14 + 5 unequal charges on the sphere S² with the long-range repulsion −r

19 classical particles lie on the unit sphere in ℝ³: 14 of kind A with charge q = 1 and 5 of kind B with charge q = 3. A pair at chord distance r has the energy qq′ times −r. Enclose the lowest total energy E₀.

Bounds are rounded outwards (lower ones down, upper ones up). Unless stated otherwise, gaps come from the printed bounds, and shares of the gap are rounded so that they add up.

With t = x·y = 1 − r²/2, two unit charges have f(t) = −(2 − 2t)^(1/2). The zonal polynomials of S² are P₁ = t, P₂ = (3t² − 1)/2, P₃ = (5t³ − 3t)/2, P₄ = (35t⁴ − 30t² + 3)/8, … By the addition theorem, Σ_ij z_i z_j P_k(t_ij) ≥ 0 for any weights z.

First take z = q. Then any h = Σ c_k P_k ≤ f with c₁, c₂, … ≥ 0 gives E₀ ≥ [841c₀ − 59h(1)]/2, as Σq = 29 and Σq² = 59. That is the Delsarte–Yudin problem for M = 841/59 ≈ 14.254 equal particles. If their low multipoles vanished, a particle's partners would have Σ t^j = M⟨t^j⟩ − 1, with the uniform average ⟨t^j⟩, that is −1, 3.7514, −1, 1.8508, −1, 1.0363, … The best h of degree m touches f at the nodes t of their Gauss or Radau rule, with weights w, and proves 29.5 Σ w f. The table uses the unrounded t and w.
m | t (w) | f(t) | lower bound
1 | −0.075 (13.25) | −1.467 | −573.5
2 | −1 (3.25), 0.225 (10.01) | −2.000, −1.245 | −559.23
3 | −0.625 (6.35), 0.430 (6.9) | −1.803, −1.068 | −555.21
4 | −1 (1.33), −0.396 (6.32), 0.505 (5.61) | −2.000, −1.671, −0.9948 | −554.431
5 | −0.850 (2.73), −0.253 (5.46), 0.532 (5.07) | −1.924, −1.583, −0.9677 | −554.283

A single h touches f at the same t for all pairs, whatever their charges. Instead give pairs of the kinds a and b their own h_ab = c_ab + Σ G_k[a, b] P_k ≤ f. If the matrices G_k are positive semidefinite, each multipole term T_k = ½ Σ_ij q_i q_j G_k[a_i, a_j] P_k(t_ij) is nonnegative, and E is a constant plus Σ_pairs qq′(f − h_ab) + Σ T_k. A certificate of degree 4, checked in interval arithmetic, is
h_AA = −1.34182 + 0.7837 P₁ + 0.1653 P₂ + 0.0608 P₃ + 0.021 P₄
h_AB = −1.34454 + 0.7707 P₁ + 0.1493 P₂ + 0.0442 P₃ + 0.0101 P₄
h_BB = −1.34932 + 0.758 P₁ + 0.1349 P₂ + 0.0325 P₃ + 0.0049 P₄
The G_k pass an exact positivity test, with determinants 6.6×10⁻⁵, 8.5×10⁻⁶, 2.2×10⁻⁵, 8.9×10⁻⁷. The constant is qq′c_ab for each pair, less ½q² Σ_k G_k[a, a] for each particle:
E₀ ≥ 91 × (−1.34182) + 210 × (−1.34454) + 90 × (−1.34932) − 7 × 1.0308 − 22.5 × 0.9303 = −554.04517.

Semidefinite programs give the best certificates. The middle columns are the dual optimum's nearest shell with at least 0.05 partners, as t (partners), and are uncertified.
degree | A around A | A around B | B around B | lower bound | seconds
1 | 0.005 (13) | −0.074 (14) | −0.16 (4) | −573.3 | 0.04
2 | 0.338 (10.54) | 0.222 (9.82) | 0.095 (3.36) | −558.99 | 0.07
4 | 0.678 (5.95) | 0.467 (5.24) | 0.28 (2.6) | −554.036 | 0.1
5 | 0.741 (4.7) | 0.481 (4.94) | 0.273 (2.72) | −553.769 | 0.1
7 | 0.766 (4.38) | 0.531 (2.92) | 0.306 (3.16) | −553.6275 | 0.2
12 | 0.774 (4.25) | 0.523 (2.7) | 0.32 (3.16) | −553.6131 | 0.3
20 | 0.774 (4.24) | 0.526 (2.67) | 0.32 (3.16) | −553.6122 | 0.6

The best of 800 numerical descents (point group Cs) has its nearest pairs in these ranges (up to four in a row).
pairs | t (partners) | energy of all such pairs
A around A | 0.84 to 0.64 (3.71), 0.56 to 0.51 (0.57), 0.45 to 0.24 (3), 0.17 to 0.12 (0.57) | −109.77922
A around B | 0.59 to 0.45 (3.4), 0.06 (0.2), −0.01 to −0.12 (2.8), −0.35 to −0.42 (1.8) | −320.92438
B around B | 0.33 to 0.27 (2.8), −0.43 (0.4), −0.73 (0.8) | −122.87937
So −553.6122 ≤ E₀ ≤ −553.5829. Relative to the correlation energy (the 32.25 saved over random positions), the gap is 2.2% with a single h of degree 5, and with matrices 61% at degree 1, 17% at 2, 1.4% at 4, 0.58% at 5, 0.14% at 7, 0.094% at 12 and 0.091% at 20.

From unrounded values, the last gap comes from f − h on AA pairs (21%), T₃ (14%), T₈ (13%), f − h on AB pairs (11%) and other terms, each no larger (41% in all). In the degree-20 certificate, the top eigenvectors of G₁, G₂, …, times the charges, weight a B 2.94, 2.61, 2, 1.14, 0.19 times as much as an A, against the charge ratio 3.